Density-matrix bounds for formaldoxime (H₂CNOH) as the orbital space grows

The model geometry is planar Cs, with these bond lengths in Å: C–N 1.26; N–O 1.39; C–H1 1.09; C–H2 1.08; O–H3 0.97. Angles: O–N–C 116°, H1–C–N 124°, H2–C–N 116°, H3–O–N 105°. Dihedrals: O–N–C–H1 0°, H3–O–N–C 180°. H(M) is the Coulomb Hamiltonian of 10 electrons in the 5 highest filled orbitals of restricted Hartree–Fock/cc-pVDZ and the first M − 5 of their MP2 natural virtual orbitals, with 7 inner orbitals (7 a′) kept full. This finite model is defined by its integrals in double precision, and its lower bounds say nothing about the continuum.

Orbitals (Cs labels; main atomic weights; outer means beyond the valence shells):
1 (a′): σ(C–N, N–O); O 2p 35%, N 2p 28%, C 2p 20%
2 (a′): σ(C–H); C 2p 37%, O 2p 23%, H2 1s 19%
3 (a″): π(N–O); O 2p 66%, N 2p 26%
4 (a′): mixed; N 2p 50%, O 2p 22%
5 (a″): mixed π; C 2p 39%, O 2p 31%
6 (a″): π*(C–N); C 2p 50%, N 2p 44%
7 (a′): σ*(N–O); N 2p 44%, O 2p 25%, non-valence 14%
8 (a′): partly outer
9 (a″): outer O p
10 (a′), 11 (a′): partly outer

E(M) is its lowest singlet eigenvalue, in millihartree (mEh) from the Hartree–Fock determinant Φ, at −168.8583 hartree. How tight are the lower bounds at M = 6, 7, 8, 9, 10 and 11, and does a bound for one space hold in the next?

Energy bounds are rounded outwards (lower ones down, upper ones up), and the tabulated MP2, CCSD and CCSD(T) energies towards E. The gaps and percentages that follow come from the printed numbers, and are rounded up where marked ≤.

⟨H⟩ is linear in the one- and two-electron density matrices (the moments), so its minimum under conditions that every state obeys is a lower bound, here certified in interval arithmetic. The minimizing moments are called the optimum. With annihilators a, occupations n = a†a and their total N, ⟨B†B⟩ ≥ 0 for any linear combination B of monomials aa (D), a†a† (Q) or a†a (G). For aaa (T1) or a†aa (T2), the three-electron terms cancel in ⟨B†B + BB†⟩ ≥ 0. The moments are spin-invariant, and obey the sum rules ⟨X(N − 10)⟩ = ⟨XS_z⟩ = 0 for X = 1 or a†a.

The MP2 occupations of orbitals 6 to 11 are 0.042, 0.018, 0.013, 0.010, 0.0081, 0.0067. Full CI gives the trial states Ψ, which are numerically exact.
M | determinants | totally symmetric singlet functions | distinct moments | E ≤
6 | C(6,5)² = 36 | 12 | 201 | −30.4942
7 | C(7,5)² = 441 | 104 | 353 | −48.6913
8 | C(8,5)² = 3,136 | 606 | 583 | −69.0912
9 | C(9,5)² = 15,876 | 2,676 | 906 | −89.709
10 | C(10,5)² = 63,504 | 9,772 | 1,358 | −102.29
11 | C(11,5)² = 213,444 | 30,632 | 1,969 | −112.18

Lower bounds, each with its gap over the correlation energy −E(M) and its seconds (– was not run):
M | DQ | DQG | DQG+T1 | DQG+T1+T2
6 | −30.4943 (≤ 0.00033%, 0.04) | −30.4943 (≤ 0.00033%, 0.08) | −30.4943 (≤ 0.00033%, 0.2) | −30.4943 (≤ 0.00033%, 0.6)
7 | −101.6 (109%, 0.09) | −50.397 (3.5%, 0.2) | −49.833 (2.3%, 0.3) | −48.7201 (0.059%, 2.1)
8 | −268.1 (288%, 0.2) | −72.62 (5.1%, 0.4) | −71.025 (2.8%, 1.1) | −69.2220 (0.19%, 8.4)
9 | −420 (368%, 0.6) | −97.22 (8.4%, 1) | −92.85 (3.5%, 2.0) | −89.952 (0.27%, 22)
10 | −616 (502%, 1.4) | −114.65 (12%, 2.3) | −107.64 (5.2%, 5.0) | –
11 | −865 (671%, 3.3) | −127.95 (14%, 5.8) | −119.77 (6.8%, 13) | –
At M = 6 there are only two holes, for which Q is exact.

At M = 7 (moments are uncertified), the DQG optimum violates T1, for example on orbitals 1 [σ(C–N, N–O)], 4 [mixed], 5 [mixed π], 6 [π*(C–N)] and 7 [σ*(N–O)]. Take B₁ = a₄↑a₁↓a₁↑, B₂ = a₇↑a₆↑a₅↓ and B₃ = a₇↓a₇↑a₄↑, with {B₁†, B₂} = 0 (braces are anticommutators).
rounded mean of | Ψ | DQG
{B₁†, B₁} = n₁↑n₁↓n₄↑ + (1−n₁↑)(1−n₁↓)(1−n₄↑) = 1 − n₁↑ − n₁↓ − n₄↑ + n₁↑n₁↓ + n₁↑n₄↑ + n₁↓n₄↑ | 0.98924 | 0.98938
{B₂†, B₂} = n₅↓n₆↑n₇↑ + (1−n₅↓)(1−n₆↑)(1−n₇↑) | 0.00193 | 0.00322
{B₃†, B₃} = n₄↑n₇↑n₇↓ + (1−n₄↑)(1−n₇↑)(1−n₇↓) | 0.00317 | 0.00256
{B₁†, B₃} = [n₄↑ + (1−n₄↑)]a†₁↑a†₁↓a₇↓a₇↑ = a†₁↑a†₁↓a₇↓a₇↑ | −0.04203 | −0.04916
{B₂†, B₃} = −[n₇↑ + (1−n₇↑)]a†₅↓a†₆↑a₇↓a₄↑ = −a†₅↓a†₆↑a₇↓a₄↑ | 0.00071 | 0.00108
For B = B₁ − 5B₂ + 17B₃, the last column gives ⟨B†B + BB†⟩ = 0.98938 + 25×0.00322 + 289×0.00256 − 34×0.04916 − 170×0.00108 = −0.04532, against 0.40390 in Ψ. Alone, this 3×3 block gives E ≥ −50.389, closing 0.5% of the gap.

At M = 7, the DQG optimum violates T2, for example on orbitals 4 [mixed], 5 [mixed π] and 7 [σ*(N–O)]. Take B₁ = a†₄↓a₇↑a₅↓ and B₂ = a†₅↑a₇↑a₄↑.
rounded mean of | Ψ | DQG
{B₁†, B₁} = (1−n₄↓)n₅↓n₇↑ + n₄↓(1−n₅↓)(1−n₇↑) = n₄↓ − n₄↓n₅↓ − n₄↓n₇↑ + n₅↓n₇↑ | 0.0295 | 0.0307
{B₂†, B₂} = n₄↑(1−n₅↑)n₇↑ + (1−n₄↑)n₅↑(1−n₇↑) | 0.0008 | 0.0002
{B₁†, B₂} = [n₇↑ + (1−n₇↑)]a†₅↑a†₅↓a₄↓a₄↑ = a†₅↑a†₅↓a₄↓a₄↑ | 0.0037 | 0.0052
In the last column the cross term's size exceeds the Cauchy–Schwarz limit √(0.0307×0.0002) = 0.0025. For B = B₁ − 4B₂, ⟨B†B + BB†⟩ = 0.0307 + 16×0.0002 − 8×0.0052 = −0.0077, against 0.0127 in Ψ. Alone, this 2×2 block gives E ≥ −50.318, closing 4.6% of the gap.

At M = 8, the DQG optimum violates T1, for example on orbitals 1 [σ(C–N, N–O)], 4 [mixed] and 7 [σ*(N–O)]. For B = a₇↑a₄↑a₁↑, {B†, B} = n₁↑n₄↑n₇↑ + (1−n₁↑)(1−n₄↑)(1−n₇↑) = 1 − n₁↑ − n₄↑ − n₇↑ + n₁↑n₄↑ + n₁↑n₇↑ + n₄↑n₇↑ has the mean 0.0005 in Ψ, but −0.0007 in that optimum. Alone, this inequality gives E ≥ −72.58, closing 1.1% of the gap.

At M = 8, the DQG optimum violates T2, for example on orbitals 3 [π(N–O)], 4 [mixed], 5 [mixed π], 6 [π*(C–N)] and 8 [partly outer]. Take B₁ = a†₈↓a₅↑a₃↑, B₂ = a†₅↓a₆↑a₄↑ and B₃ = a†₄↓a₆↑a₅↑, with {B₁†, B₂} = 0.
rounded mean of | Ψ | DQG
{B₁†, B₁} = n₃↑n₅↑(1−n₈↓) + (1−n₃↑)(1−n₅↑)n₈↓ = n₈↓ + n₃↑n₅↑ − n₃↑n₈↓ − n₅↑n₈↓ | 0.9611 | 0.9594
{B₂†, B₂} = n₄↑(1−n₅↓)n₆↑ + (1−n₄↑)n₅↓(1−n₆↑) | 0.0287 | 0.0289
{B₃†, B₃} = (1−n₄↓)n₅↑n₆↑ + n₄↓(1−n₅↑)(1−n₆↑) | 0.0016 | 0.0013
{B₁†, B₃} = [n₅↑ + (1−n₅↑)]a†₃↑a†₄↓a₈↓a₆↑ = a†₃↑a†₄↓a₈↓a₆↑ | −0.0238 | −0.0251
{B₂†, B₃} = −[n₆↑ + (1−n₆↑)]a†₄↑a†₄↓a₅↓a₅↑ = −a†₄↑a†₄↓a₅↓a₅↑ | −0.0036 | −0.0059
For B = B₁ + 5B₂ + 24B₃, the last column gives ⟨B†B + BB†⟩ = 0.9594 + 25×0.0289 + 576×0.0013 − 48×0.0251 − 240×0.0059 = −0.1901, against 0.5938 in Ψ. Alone, this 3×3 block gains next to nothing.

The best bounds enclose the fall in E at each step. The last two columns name the first trial state that lies below the smaller space's lower bound.
step | at least | at most | undercuts DQG | undercuts DQ
6 → 7 | −30.4943 − (−48.6913) = 18.197 | −30.4942 − (−48.7201) = 18.2259 | M = 7 | M = 7
7 → 8 | −48.7201 − (−69.0912) = 20.3711 | −48.6913 − (−69.2220) = 20.5307 | M = 8 | M = 10
8 → 9 | −69.2220 − (−89.709) = 20.487 | −69.0912 − (−89.952) = 20.8608 | M = 9 | none here
9 → 10 | −89.952 − (−102.29) = 12.338 | −89.709 − (−107.64) = 17.931 | M = 10 | none here
10 → 11 | −107.64 − (−112.18) = 4.54 | −102.29 − (−119.77) = 17.48 | none here | none here
So a bound does not carry over: the best one for M = 6, 7, 8, 9 or 10 is provably false in the next space.

Floating-point approximations, and the side of E(M) on which the bounds put them:
M | MP2 | CCSD | CCSD(T)
6 | −17.4 above | −30.4943 undecided | −30.4943 undecided
7 | −32.4 above | −48.18 above | −48.583 above
8 | −53.4 above | −68.33 above | −68.84 above
9 | −71.6 above | −88.85 above | −89.42 above
10 | −85.4 above | −101.16 above | −101.94 above
11 | −95.8 above | −110.79 above | −111.77 above
With all 45 virtual orbitals, MP2 gives −206.5.